Bosons in a Landau level at ν = 6 with V₀ and V₄ repulsion: bounds in the thermodynamic limit

Bosons are restricted to a Landau level of the infinite plane, at filling ν = 6. Pairs of relative angular momentum m have the energies V₀ = 1, V₂ = 0 and V₄ = 0.5, and the others none. The magnetic length is 1. Bound e, the least energy per particle of a translation-invariant state.

Bounds are rounded outwards (lower ones down, upper ones up). Gaps come from the printed numbers.

Uncorrelated bosons have e₀ = 2ν Σ V_m = 18. A condensate with one vortex per cell has e = ν Σ_G u(G) over the reciprocal lattice, with u = Σ V_m L_m(G²) exp(−G²/2) = (3/2 − 2 G² + (3/2) G⁴ − (1/3) G⁶ + (1/48) G⁸) exp(−G²/2). Averaged over translations, these bound e from above. Each u is taken at the unrounded G, and r collects the further shells and the rounding.
Triangular, G ≈ 0, 2.69, 4.67, 5.39: 6·[1.5 + 6·(−0.0965) + 6·0.0358 + 6·0.00391 + r] ≤ 6.958, with r ≈ 0.0003.
Square, G ≈ 0, 2.51, 3.54, 5.01: 6·[1.5 + 4·(−0.0891) + 4·0.133 + 4·0.0137 + r] ≤ 10.467, with r ≈ 0.014.

The pair projector on m has the Fourier transform 4π L_m(q²) exp(−q²/2), with Laguerre's L_m. A positive-definite interaction costs at least its Hartree energy less its self-energy, which for that projector is ν − (−1)^m per particle. Pairs with odd m don't occur, so their energies can be changed freely, and the others can be lowered. So use any pair energies w_m with w_m ≤ V_m for even m and P(x) = Σ w_m L_m(x) ≥ 0 for x = q² ≥ 0. Then e ≥ 5 Σ_even w_m + 7 Σ_odd w_m.
With w₀, …, w₃ = 1, 0.17, 0, −0.02, Σ w_m L_m(x) = 1.15 − 0.11 x − 0.06 x²/2! + 0.02 x³/3!. An exact root count shows P ≥ 0, with a local minimum of 0.044 at q ≈ 2.73. So e ≥ 5·1 + 7·0.15 ≥ 6.050.

The table gives the best such bound, with w_m to six places, as more m are used, so its rows are separate certificates that can beat the more coarsely rounded working above. It also describes the dual optimum (uncertified): the rings where P = 0, which carry all its structure factor, and its pairs per particle in each channel, which would be 12 without correlations.
m ≤ | e ≥ | gap | first rings, q | pairs, m = 0, 2, … | time
1 | 5.000 | 18% | – | 5.00 | 80 ms
3 | 6.098 | 7.8% | 2.71 | 6.10, 19.8 | 0.1 s
5 | 6.140 | 7.4% | 2.66, 4.19 | 6.14, 19.1, 0 | 0.1 s
7 | 6.140 | 7.4% | 2.66, 4.19 | 6.14, 19.1, 0, 17.0 | 0.1 s
9 | 6.145 | 7.4% | 2.65, 3.79 | 6.15, 19.1, 0, 22.0 | 0.2 s
13 | 6.149 | 7.3% | 2.64, 3.46, 4.74 | 6.15, 19.1, 0, 22.9 | 0.2 s
21 | 6.150 | 7.3% | 2.64, 3.40, 4.65 | 6.15, 19.1, 0, 23.1 | 0.2 s
33 | 6.150 | 7.3% | 2.64, 3.37, 4.48 | 6.15, 19.1, 0, 23.1 | 0.5 s
So 6.150 ≤ e ≤ 6.958, with the lower bound from the row m ≤ 21, whose own certificate isn't printed. Gaps are shares of e₀ − 6.958 = 11.042, and include the trial state's error.

Other fillings, with m ≤ 21:
ν | e ≥ | e ≤ | best state tried
2/3 | 0.000 | 0.774 | triangular
3/2 | 0.936 | 1.740 | triangular
3 | 2.672 | 3.479 | triangular
20 | 22.383 | 23.192 | triangular